Glauber dynamics of a lattice gas on the centred square lattice

Every site of the centred square lattice (each corner site has 4 axial bonds and 4 diagonal bonds; each centre site has 4 diagonal bonds) has a particle (●) or none (○). A configuration's weight has a factor 1/4 per axial bond with both ends occupied, 0 per diagonal bond with both ends occupied, 1/3 per particle on corner sites and 1/4 per particle on centre sites. At rate 1 each site is redrawn given the rest. Bound the generator's least nonzero decay rate Δ, for all large periodic systems whose sides are multiples of 6 cells.

All bounds and ranges are rounded outwards (lower limits down, upper ones up). The percentage width comes from the printed bounds.

Dobrushin's bound. A one-site difference between two coupled copies heals at rate 1. It spreads to a neighbour no faster than its influence, the total variation by which it changes that neighbour's law. So Δ ≥ 1 − Σ influence. Throughout, outside neighbours are treated as independent, even if shared or adjacent, which only adds cases. A site's law, as one neighbour (the partner) changes, with one row for each value of its odds:
other neighbours | odds ●:○ without the partner | P(●) if the partner is ●, ○ | influence (decimals rounded up)
corner site, axial bond:
axial ●●●, diagonal ●●●● | 0:1 | 0, 0 | 0
axial ●●●, diagonal ○○○○ | 1:192 | 1/769, 1/193 | 0.0039
axial ●●○, diagonal ○○○○ | 1:48 | 1/193, 1/49 | 144/9457
axial ●○○, diagonal ○○○○ | 1:12 | 1/49, 1/13 | 36/637
axial ○○○, diagonal ○○○○ | 1:3 | 1/13, 1/4 | 9/52
corner site, diagonal bond (largest only):
axial ●●●●, diagonal ○○○ | 1:768 | 0, 1/769 | 1/769
axial ●●●○, diagonal ○○○ | 1:192 | 0, 1/193 | 1/193
axial ●●○○, diagonal ○○○ | 1:48 | 0, 1/49 | 1/49
axial ●○○○, diagonal ○○○ | 1:12 | 0, 1/13 | 1/13
axial ○○○○, diagonal ○○○ | 1:3 | 0, 1/4 | 1/4
centre site, diagonal bond:
diagonal ●●● | 0:1 | 0, 0 | 0
diagonal ○○○ | 1:4 | 0, 1/5 | 1/5
Here weighting corner and centre sites 4:3 multiplies each term by the neighbour's weight over the site's, and 1 − max(4·9/52 + 3·1/5, (16/3)·1/4) is −1/3, so it fails.

Pairs. Minus the generator is a sum H of projectors hₓ = 1 − (conditional average over site x), which commute unless adjacent, so H² ≥ H + Σ{h,h′} over bonds. Also {h,h′} ≥ −c(th + h′/t) for any t > 0, with c the two sites' maximal correlation given the rest. The largest distinct values:
bond | their odds without each other | joint weights | c²
axial | 1:48, 1:3 | [[1,12], [192,576]] | 1728²/(13·768·193·588) = 0.00264
axial | 1:12, 1:12 | [[1,48], [48,576]] | 1728²/(49·624·49·624) = 0.00319
axial | 1:12, 1:3 | [[1,12], [48,144]] | 432²/(13·192·49·156) = 81/8281
axial | 1:3, 1:3 | [[1,12], [12,36]] | 108²/(13·48·13·48) = 81/2704
diagonal | 1:192, 1:4 | [[0,1], [48,192]] | 48²/(1·240·48·193) = 1/965
diagonal | 1:48, 1:4 | [[0,1], [12,48]] | 12²/(1·60·12·49) = 1/245
diagonal | 1:12, 1:4 | [[0,1], [3,12]] | 3²/(1·15·3·13) = 1/65
diagonal | 1:3, 1:4 | [[0,4], [3,12]] | 12²/(4·15·3·16) = 1/20
So c ≤ 9/52 on axial bonds and 0.2237 on diagonal bonds. Then weighting corner and centre sites 7:5 multiplies each term by the neighbour's weight over the site's, and 1 − max(4·9/52 + (20/7)·0.2237, (28/5)·0.2237) is about −0.33, so it fails.

Clusters. A semidefinite program shares the products in H² among the bonds and the connected sets of k sites, so that each set's Σb{h,h′} + Σah is ≥ 0 for every boundary. Then Δ ≥ 1 − Σa, summed over the sets that contain a site.
k | shapes | boundary cases | Δ ≥ (each a constant) | Δ ≥ (each a depends on the neighbours) | unknowns in the latter | seconds
2 | 2 | 25 | fails (≈ −0.31) | fails (≈ −0.14) | 14 | 0.02
3 | 5 | 220 | 0.316 | 0.367 | 80 | 0.2
4 | 14 | 1764 | 0.366 | 0.417 | 305 | 5
Without the positive products of non-neighbours, k = 4 gives 0.367.

Upper bound. Δ ≤ ⟨H²⟩/⟨H⟩ for any test function. Take Σεₓuₓ, with u = 1, 0 on ●, ○ and ε having phases in multiples of π/3 whose differences have mean cosine −1 on axial bonds and 0 on diagonal bonds (averaging over the pattern's symmetric images gives every such bond that mean), of size 4:1 on corner and centre sites. With dₓ = hₓuₓ, the ratio is 1 + 2Σ_bonds Re(ε*ε′)⟨dd′⟩/Σ_sites |ε|²⟨d²⟩. Each average lies between its extremes over all boundary conditions of a surrounding patch:
patch | ⟨d²⟩ corner | ⟨d²⟩ centre | ⟨dd′⟩ axial | ⟨dd′⟩ diagonal | Δ ≤
14 sites (0.07 s) | 0.061 to 0.108 | 0.078 to 0.145 | 0.0057 to 0.0212 | 0.0084 to 0.0207 | 0.806
20 sites (0.9 s) | 0.0619 to 0.0964 | 0.088 to 0.117 | 0.0057 to 0.0118 | 0.009 to 0.0169 | 0.781
Per cell, the last is 1 + (−64·0.0057)/(16·0.0964 + 0.117). So 0.417 ≤ Δ ≤ 0.781, a width of 47% of the upper bound.